³⁶Cl in the s1/2–d3/2–f7/2 shell model with a Gaussian force

³⁶Cl is modelled as three protons and five neutrons outside an inert ²⁸Si core, in the finite basis of the orbits 1s1/2, 0d3/2 and 0f7/2 at ε = 0, 1.3 and 3.6 MeV. They interact only through the force v exp(−r₁₂²/(0.6 b)²), for oscillator orbitals of length b, with v = −72, −48, 0 and 0 MeV in triplet-even, singlet-even, triplet-odd and singlet-odd states. Bound the ground-state energy E, the lowest of 62,778 levels.

Bounds are rounded outwards (lower ones down, upper ones up). Gaps come from the printed numbers, and each set of other percentages is rounded to sum to 100%, counting any unlisted rest.

Some diagonal elements of the interaction V, in MeV:
d3/2–d3/2, J = 0…3: −1.09, −1.09, −0.25, −1.37
d3/2–f7/2, J = 2…5: −2.19, −0.88, −0.58, −1.30 (T = 0) and −0.01, −0.18, −0.005, −0.72 (T = 1)
f7/2–f7/2, J = 0…7: −1.41, −1.14, −0.40, −0.63, −0.21, −0.63, −0.13, −1.36
Between J = 0 pairs in s1/2, d3/2, f7/2, V ≈ [−1.35, −0.43, −0.58; −0.43, −1.09, −1.11; −0.58, −1.11, −1.41].

Average over all determinants of protons (s1/2)² (d3/2)¹, neutrons (s1/2)² (d3/2)³. Pair counts times means of the unrounded V, isospin 0 then 1, are 3·(−2.020) + 3·(−1.346) for s1/2–s1/2, 4·(−1.073) + 12·(−0.238) for s1/2–d3/2 and 1.875·(−1.285) + 4.125·(−0.394) for d3/2–d3/2. With Σε = 5.2, this centroid gives E ≤ −16.08.

H is the sum over 28 pairs of V + (ε₁ + ε₂)/7, whose lowest eigenvalues, with their (J, T), are at least −2.525 (1⁺, 0), −2.242 (0⁺, 1), −1.734 (1⁺, 0) and −1.492 (2⁻, 0). So E ≥ 28·(−2.525) ≥ −70.70. By Yang's bound one pair state holds at most 8·22/(2·28) = 22/7 pairs, so filling the multiplets gives E ≥ (66/7)·(−2.525) + (66/7)·(−2.242) + (64/7)·(−1.734) ≥ −60.80.

Minimizing ⟨H⟩ over two-body density matrices that obey necessary conditions gives a lower bound. Coupled to good angular momentum, the matrix has 47 entries, with ⟨T²⟩ ≥ 2. D, Q and G require ⟨O†O⟩ ≥ 0 for O = aa, a†a† and a†a, and T1 and T2 require ⟨O†O + OO†⟩ ≥ 0 for a†a†a† and a†a†a, in blocks labelled by the rank, parity and isospin of O. Where a row's optimum clearly violates a block not yet imposed, one is named. The last row gives up isospin averaging, to fix exactly Z = 3 valence protons.
conditions | blocks, largest size | E ≥ | gap | violated eigenvalue | time
D | 18, 4 | −65.32 | 3903% | G(1⁺, 0): −2.6 | 30 ms
DQ | 36, 4 | −63.82 | 3781% | G(1⁺, 0): −2.3 | 50 ms
DG | 42, 5 | −20.30 | 243% | Q(1⁺, 0): −0.095 | 80 ms
DQG | 60, 5 | −20.16 | 232% | T2(3/2⁺, 1/2): −0.092 | 90 ms
+T1 | 93, 13 | −19.98 | 217% | T2(3/2⁺, 1/2): −0.064 | 0.2 s
+T2 | 132, 38 | −19.11 | 146% | – | 0.8 s
+sharp Z | 144, 76 | −18.12 | 66% | – | 7 s
From above, Hartree–Fock (0.2 s) gives −16.34 and diagonalization in the better parity sector (31,408 states, 1 s) gives −17.31. So −18.12 ≤ E ≤ −17.31 MeV, with the lower bound from the +sharp Z row, whose own certificate isn't printed. Gaps to that upper bound are shares of 1.23 MeV, the trial state's gain below the centroid.

In the trial state, the DQG certificate's squares make up its gap of 2.85 MeV (G 82%, D 14%, Q 4%). Of its 24 G blocks, these matter most. Listed, from unrounded values, are the lowest eigenvalue at the DQ optimum, the MeV lost if the block is dropped, its squares' value in the trial state, and the main transitions in its leading square.
block | eigenvalue | loss | value | transitions
(1⁺, 0) | −2.32 | 2.6 | 0.75 | 93% f7/2→f7/2, 4% s1/2→s1/2
(3⁻, 0) | −1.44 | 0.73 | 0.23 | 79% f7/2→s1/2, 13% f7/2→d3/2
(1⁺, 1) | −1.38 | 0.55 | 0.70 | 51% f7/2→f7/2, 23% s1/2→s1/2, 12% d3/2→s1/2
(3⁺, 0) | −1.10 | 0.36 | 0.28 | 99% f7/2→f7/2
(2⁻, 0) | −0.66 | 0.18 | 0.07 | 96% f7/2→d3/2, 4% d3/2→f7/2
(2⁺, 0) | −1.75 | 0.076 | 0.08 | 89% d3/2→s1/2, 10% s1/2→d3/2
(5⁻, 0) | −1.31 | 0.070 | 0.07 | 88% f7/2→d3/2, 12% d3/2→f7/2
(2⁻, 1) | −0.53 | 0.060 | 0.11 | 94% f7/2→d3/2, 6% d3/2→f7/2

The orbits' occupations (uncertified), and the number of pairs in the fullest J = 0 isotriplet, with I the total spin:
optimum | s1/2 | d3/2 | f7/2 | pairs | ⟨I²⟩
DQ | 2.16 | 3.24 | 2.60 | 19.00 | −310.4
DQG | 3.51 | 3.71 | 0.78 | 2.79 | 0.2
+T1 | 3.56 | 3.68 | 0.76 | 2.83 | 0.0
+T2 | 3.80 | 3.67 | 0.53 | 2.90 | 0.6
Hartree–Fock | 3.99 | 4.01 | 0 | 2.98 | 9.0
diagonalization | 3.91 | 3.89 | 0.20 | 2.90 | 6.0

The lowest level of each of these spins, with the same H, has these two lower bounds and upper bound:
I | DQG | +T2, proton number fixed exactly | E ≤
0 | −20.15 | −18.09 | −15.12
1 | −20.13 | −18.11 | −16.75
2 | −20.00 | −18.01 | −17.31
3 | −19.80 | −17.82 | −16.75
4 | −19.53 | −17.50 | −15.12
5 | −19.17 | −17.04 | −15.35
6 | −18.70 | −16.41 | −14.22
These figures can't order I = 0, 1, 3 or 4 against I = 2. Above the I = 2 level, I = 5 lies at 0.27 to 2.66 and I = 6 lies at 0.90 to 3.79 MeV.